Lowest energy at 6 flux quanta per cell in a hexagonal lattice with plane group p6mm

A spinless charge in the infinite plane has H = (−i∇ − A)² + V, with

V = −0.8 C₁
C₁ = cos(3x − 2y) + cos(3x − y) + cos(2x − 3y) + cos(2x + y) + cos(x − 3y) + cos(x + 2y)

The coordinates are the phases bᵢ·r of the cell's reciprocal basis, so ∇² = ∂x² + ∂x∂y + ∂y², with energies in units of ħ²b₁²/2m. Reciprocal vectors G = (h, j) have integer entries, and |G|² = h² + hj + j². Lengths are in units of 1/b₁. The field B = curl A is uniform, and B times the cell's area is 2π × 6. Bound the bottom E₀ of the spectrum.

Bounds are rounded outwards (lower ones down, upper ones up) unless marked ≈, and the factors exp(−X/2) and √(1 − exp(−X)) below are rounded up. Percentages come from the printed numbers.

The cell's area is 4π²/√0.75, so B ≈ 0.82699, and without V the Landau levels are (2n + 1)B. Term by term, V ≥ v = −(0.8×6) = −4.8. Hence E₀ ≥ B + v ≥ −3.974. By the diamagnetic inequality, E₀ is also at least its value with no field, which plane waves put above −0.358. To mix the two, let K = (−i∇ − A)² ≥ B and write H = 0.1K + (0.9K + V). The bracket is at least the bottom of −0.9∇² + V, which plane waves put above −0.432. So E₀ ≥ 0.1B − 0.432 ≥ −0.350, better than either.

Let P project on the lowest Landau level. It turns a wave exp(iG·r) into exp(−X/2) times a unitary, with X = |G|²/2B. These are the waves of V and V²:

wave | G² | sum of coefficients' sizes ≤ | X | exp(−X/2) ≤
C₁ | 7 | 6 | 4.23 | 0.121
C₂ = cos x + cos y + cos(x − y) | 1 | 3 | 0.6046 | 0.740
C₃ = cos(2x − y) + cos(x − 2y) + cos(x + y) | 3 | 3 | 1.814 | 0.404
C₄ = cos(4x − 2y) + cos(2x − 4y) + cos(2x + 2y) | 12 | 3 | 7.26 | 0.027
C₅ = cos 4x + cos 4y + cos(4x − 4y) | 16 | 3 | 9.67 | 0.008
C₆ = cos(5x − 4y) + cos(5x − y) + cos(4x − 5y) + cos(4x + y) + cos(x − 5y) + cos(x + 4y) | 21 | 6 | 12.7 | 0.002
C₇ = cos 5x + cos 5y + cos(5x − 5y) | 25 | 3 | 15.1 | 0.001
C₈ = cos(6x − 3y) + cos(3x − 6y) + cos(3x + 3y) | 27 | 3 | 16.3 | 0.001
C₉ = cos(6x − 4y) + cos(6x − 2y) + cos(4x − 6y) + cos(4x + 2y) + cos(2x − 6y) + cos(2x + 4y) | 28 | 6 | 16.9 | 0.001

So ‖PVP‖ ≤ 4.8×0.121 = 0.5808. Each wave leaks out of the level with amplitude √(1 − exp(−X)), so the squared coupling to higher levels is at most (4.8×0.993)² ≤ 22.72. It's also at most ‖PV²P‖, and
V² = 1.92 + 0.64 C₁ + 0.64 C₂ + 0.64 C₃ + 0.64 C₄ + 0.64 C₅ + 0.64 C₆ + 0.64 C₇ + 0.64 C₈ + 0.32 C₉
makes that at most 1.92 + 3.84×0.121 + 1.92×0.74 + 1.92×0.404 + 1.92×0.027 + 1.92×0.008 + 3.84×0.002 + 1.92×0.001 + 1.92×0.001 + 1.92×0.001 ≤ 4.67. The two blocks of H are at least B − 0.5808 ≥ 0.2461 and 3B + v ≥ −2.3191. The 2×2 matrix with that diagonal and squared coupling 4.67 gives E₀ ≥ −3.550, which is no improvement. From above, the level's Gaussian state damps each wave by exp(−X). Centred at (0, 0)π, where C₁ ≈ 6.00, it gives E₀ ≤ 0.758.

The unitaries for (1, 0) and (0, 1) commute up to exp(±2πi × 1/6), so they reduce to 6×6 clock and shift matrices, times phases exp(iθ₁) and exp(iθ₂). Now let P keep N levels. At each θ, Ritz's method gives an upper bound. Any E < (2N + 1)B + v is a lower one if no eigenvalue falls below it on subtracting [PV²P − (PVP)²]/[(2N + 1)B + v − E] (Schur). The best state's energy is stationary in θ, so a grid of half-spacing δ misses it by at most ½Σ|V(G)|(|h| + |j|)²δ² ≈ 40.0δ², an allowance that the lower bounds include.

N | (2N + 1)B + v | E₀ ≥ | E₀ ≤ | width/(B − E₀) | allowance for θ | time
1 | −2.32 | −3.209 | 0.618 | 443% | 0.034 | 0.3 s
2 | −0.67 | −2.141 | 0.596 | 317% | 0.034 | 0.4 s
4 | 2.64 | −0.640 | 0.298 | 109% | 0.0038 | 4.5 s
8 | 9.26 | −0.082 | 0.004 | 10% | 0.0038 | 11 s
14 | 19.18 | −0.0470 | −0.0370 | 1.2% | 0.0038 | 16 s

So −0.0470 ≤ E₀ ≤ −0.0370, and the lattice lowers the energy by between 0.8639 and 0.8740. The table's percentages take B − E₀ as 0.8639. At other fields:

flux quanta | B | E₀ | B − E₀
0 | 0 | [−0.358, −0.357] | [0.357, 0.358]
3 | 0.4135 | [−0.211, −0.183] | [0.596, 0.625]
6 | 0.82699 | [−0.0470, −0.0370] | [0.8639, 0.8740]
12 | 1.65399 | [0.281, 0.284] | [1.369, 1.373]